Zero-point isotope shift between ³¹P¹⁶O⁻ and ³¹P¹⁸O⁻

The ³Σ⁻ state of ³¹P¹⁶O⁻, not rotating and with electron spin ignored, is modelled in cm⁻¹ on the whole line by

H = −5.76949 d²/dx² + V, V = 45150y² − 1400y³ + 2700y⁴ − 900y⁵, y = 1 − e⁻ˣ < 1.

Here x = 1.9(r − 1.555) for a bond length r in Å, and the reduced mass 10.5479 u gives the kinetic coefficient K = 5.76949. V was fitted to CCSD(T)/def2-TZVPPD energies from 1.36 to 1.87 Å (rms error 5 cm⁻¹ about its unrounded minimum) and made to keep a single well outside that range; the rounded numbers define H.

For ³¹P¹⁸O⁻ (reduced mass 11.3839 u) V is the same and K = 5.3458. With E(K) the lowest eigenvalue, bound Δ = E(5.76949) − E(5.3458), and the rms spread of r in ³¹P¹⁶O⁻. All claims are about this model, not about experiment.

Bounds, including derived ones and any figure marked "at least", are rounded outwards (lower ones down, upper ones up). Percentages of Δ come from the printed bounds, and ⟨V⟩ is the printed upper bound less the kinetic energy.

Sturm's theorem gives V ≥ 44965(y − 6×10⁻⁵)² − 0.04, a Morse curve, so at each K used below

E(K) ≥ 0.99994√(44965K) − K/4 − 0.04.

This is 507.82 for ³¹P¹⁶O⁻ and 488.87 for ³¹P¹⁸O⁻. The state exp(−px − be⁻ˣ) has kinetic energy Kp/2. For ³¹P¹⁶O⁻, p = 88.08 and b = 88.6 give 254.08834 and ⟨V⟩ ≈ 255.06440, so E ≤ 509.15274, with energy variance 2.997. For ³¹P¹⁸O⁻, p = 91.48 and b = 92 give 244.51689 and ⟨V⟩ ≈ 245.62860, so E ≤ 490.14549, with energy variance 2.631. From V ≥ 45000(y − 0.0002)² − 1, the next levels are at least 1514 and 1458. Temple's inequality subtracts 2.997/1004.8 and 2.631/967.85, leaving the lower bounds 509.14975 and 490.14276.

Subtracting gives 17.6 ≤ Δ ≤ 20.3 with the Morse bound. But H is linear in K, so E(K) is concave, and the slope Δ/0.42369 lies between those of chords reaching a distance h further out on either side, to fictitious masses. Errors in E are then multiplied by 0.42369/h, while curvature costs more as h grows. With h = 0.8, the Morse formula gives E(6.56949) ≥ 541.78 and E(4.5458) ≥ 450.9, so

(541.78 − 509.15274)/0.8 ≤ Δ/0.42369 ≤ (490.14549 − 450.9)/0.8, or 17.2 ≤ Δ ≤ 20.8.

The table repeats this with three grades of bound on E, each also calculated at the fictitious masses. The last multiplies the trial state by a sextic in y (5 ms per mass), which gives [509.151707, 509.151708] and [490.144596, 490.144597] for the two real ones.

Δ from | Morse | Temple | Temple, 7 functions
subtraction | [17.6, 20.3] | [19.0042, 19.0100] | [19.007110, 19.007112]
h = 3 | [16.4, 23.5] | [16.6, 23.4] | [16.6, 23.4]
h = 0.8 | [17.2, 20.8] | [18.0, 20.2] | [18.0, 20.2]
h = 0.2 | [15.6, 22.3] | [18.4, 19.6] | [18.4, 19.6]
h = 0.05 | [7, 31] | [18.58, 19.45] | [18.60, 19.43]
h = 0.01 | [−38, 74] | [18.5, 19.6] | [18.64, 19.39]

With the Morse bound, subtraction (14% of Δ) beats the best chords (19%, at h = 0.8). With Temple's, subtraction (0.031% of Δ) beats the best chords (4.6%, at h = 0.05). With 7 functions, subtraction (1.1×10⁻⁵% of Δ) beats the best chords (3.9%, at h = 0.01). The table's best ends give 19.007110 ≤ Δ ≤ 19.007112 cm⁻¹. The harmonic rule √45150·(√5.76949 − √5.3458) = 19.0977 is too high by at least 0.090; less the Morse term 0.42369/4 it is 18.9918, too low by at least 0.015.

The slope dE/dK is ⟨−d²/dx²⟩. Chords to K = 5.76949 ± 0.006, with 11 functions, put it between 44.006 and 44.0291, so Heisenberg's inequality gives Var x ≥ 1/(4·44.0291). In the other direction, the sum rule Σₙ(Eₙ − E₀)|x₀ₙ|² = 5.76949 gives Var x ≤ 5.76949/(E₁ − E₀). From V ≥ 45000y² − 7, E₂ ≥ 2504, and Lehmann's method with 10 functions proves E₁ − E₀ ≥ 1009.69. Dividing by the scale 1.9 Å⁻¹, the rms spread of r in ³¹P¹⁶O⁻ lies in [3.965, 3.979] pm. A grid solution has 3.972 pm, with 0.61% of the sum rule beyond n = 1 (both uncertified). The harmonic value 3.95687 pm is too low by at least 0.0081 pm.

Gaps and ratios use the printed bounds unless stated. Intermediate decimals and uncertified values are each rounded from full precision.